Energy bounds for the spin-½ Heisenberg chain with bonds from the substitution A → AAB, B → AA

An infinite chain has spins Sₙ of length ½ (ħ = 1). A bond of type A adds Sₙ·Sₙ₊₁ to H, and one of type B adds 0.75 Sₙ·Sₙ₊₁. The letters are those of the infinite word that A → AAB, B → AA generates. Bound the ground-state energy per site, e.

Bounds are rounded outwards (lower ones down, upper ones up). Gaps come from the printed bounds.

The word begins AABAABAAAABAABAAAABAABAA. The letter counts transform by [[2, 2], [1, 0]], with leading eigenvalue 1 + √3, so A and B have frequencies −1 + √3 and 2 − √3. Counting longer words in the substituted ones gives theirs likewise. Share each term equally among the windows of three spins that hold it. H is the sum of the windows' operators, so e is at least the mean of their lowest levels.

bonds | frequency | operator | lowest level
AA | −3 + 2√3 | 0.5 S₁·S₂ + 0.5 S₂·S₃ | −0.5
AB | 2 − √3 | 0.5 S₁·S₂ + 0.375 S₂·S₃ | −(7 + 2√13)/32 ≈ −0.4441
BA | 2 − √3 | 0.375 S₁·S₂ + 0.5 S₂·S₃ | −(7 + 2√13)/32 ≈ −0.4441

So e ≥ −0.4701.

On five spins equal shares give −0.4526. Shares may depend on the word, if they still add up along the chain. These optimized and rounded ones do better:

bonds | frequency | operator | lowest level
AAAA | (−5 + 3√3)/2 | 0.2 S₁·S₂ + 0.3 S₂·S₃ + 0.3 S₃·S₄ + 0.2 S₄·S₅ | −0.4692
AAAB | (−5 + 3√3)/2 | 0.2 S₁·S₂ + 0.4 S₂·S₃ + 0.5 S₃·S₄ + 0.2 S₄·S₅ | −0.6121
AABA | 2 − √3 | 0.1 S₁·S₂ + 0.2 S₂·S₃ + 0.2 S₃·S₄ + 0.1 S₄·S₅ | −(2 + √13)/20 ≈ −0.2803
ABAA | 2 − √3 | 0.1 S₁·S₂ + 0.15 S₂·S₃ + 0.2 S₃·S₄ + 0.1 S₄·S₅ | −0.2599
BAAA | (−5 + 3√3)/2 | 0.2 S₁·S₂ + 0.5 S₂·S₃ + 0.4 S₃·S₄ + 0.2 S₄·S₅ | −0.6121
BAAB | (9 − 5√3)/2 | 0.2 S₁·S₂ + 0.6 S₂·S₃ + 0.6 S₃·S₄ + 0.2 S₄·S₅ | −0.7517

So e ≥ −0.4386.

From above, cut the chain into blocks in symmetrized ground states, so that cut bonds average to zero. For example, open blocks have ground energies −0.750 for A, −0.563 for B, −1.616 for AAA, −1.448 for AAB and −1.563 for ABA. Optimized cuts give e ≤ −0.349 for blocks of up to 2 spins, −0.379 for 4, −0.390 for 6, −0.401 for 8, −0.401 for 10, −0.402 for 12 and −0.405 for 14. With up to six, the main blocks are AABAA (51% of the spins), AAAAB (29%) and ABA (20%). After 7 substitutions A and B become blocks of 1224 and 896 spins that tile the chain with the frequencies of A and B. On them, matrix-product states of bond dimension 16 have energies of at most −508.21 and −371.94, so the mean energy over the mean length gives e ≤ −0.415.

In the optimized lower bounds below, each window may pass to the next any operator on their common spins, which can beat the shares printed above. A gap is the distance to −0.415, as a fraction of |e| ≈ 0.415.

spins | words | equal shares | gap | optimized | gap | time
3 | 3 | −0.4701 | 13% | −0.4701 | 13% | 0.05 s
4 | 4 | −0.504 | 21% | −0.469 | 13% | 0.08 s
5 | 6 | −0.4526 | 9.1% | −0.438 | 5.5% | 0.2 s
6 | 7 | −0.467 | 13% | −0.437 | 5.3% | 0.3 s
7 | 8 | −0.444 | 7.0% | −0.428 | 3.1% | 0.6 s
8 | 9 | −0.452 | 8.9% | −0.427 | 2.9% | 3 s

Hence −0.427 ≤ e ≤ −0.415. The lower bound comes from the optimized windows of eight spins in this table, by a separate certificate that is not printed.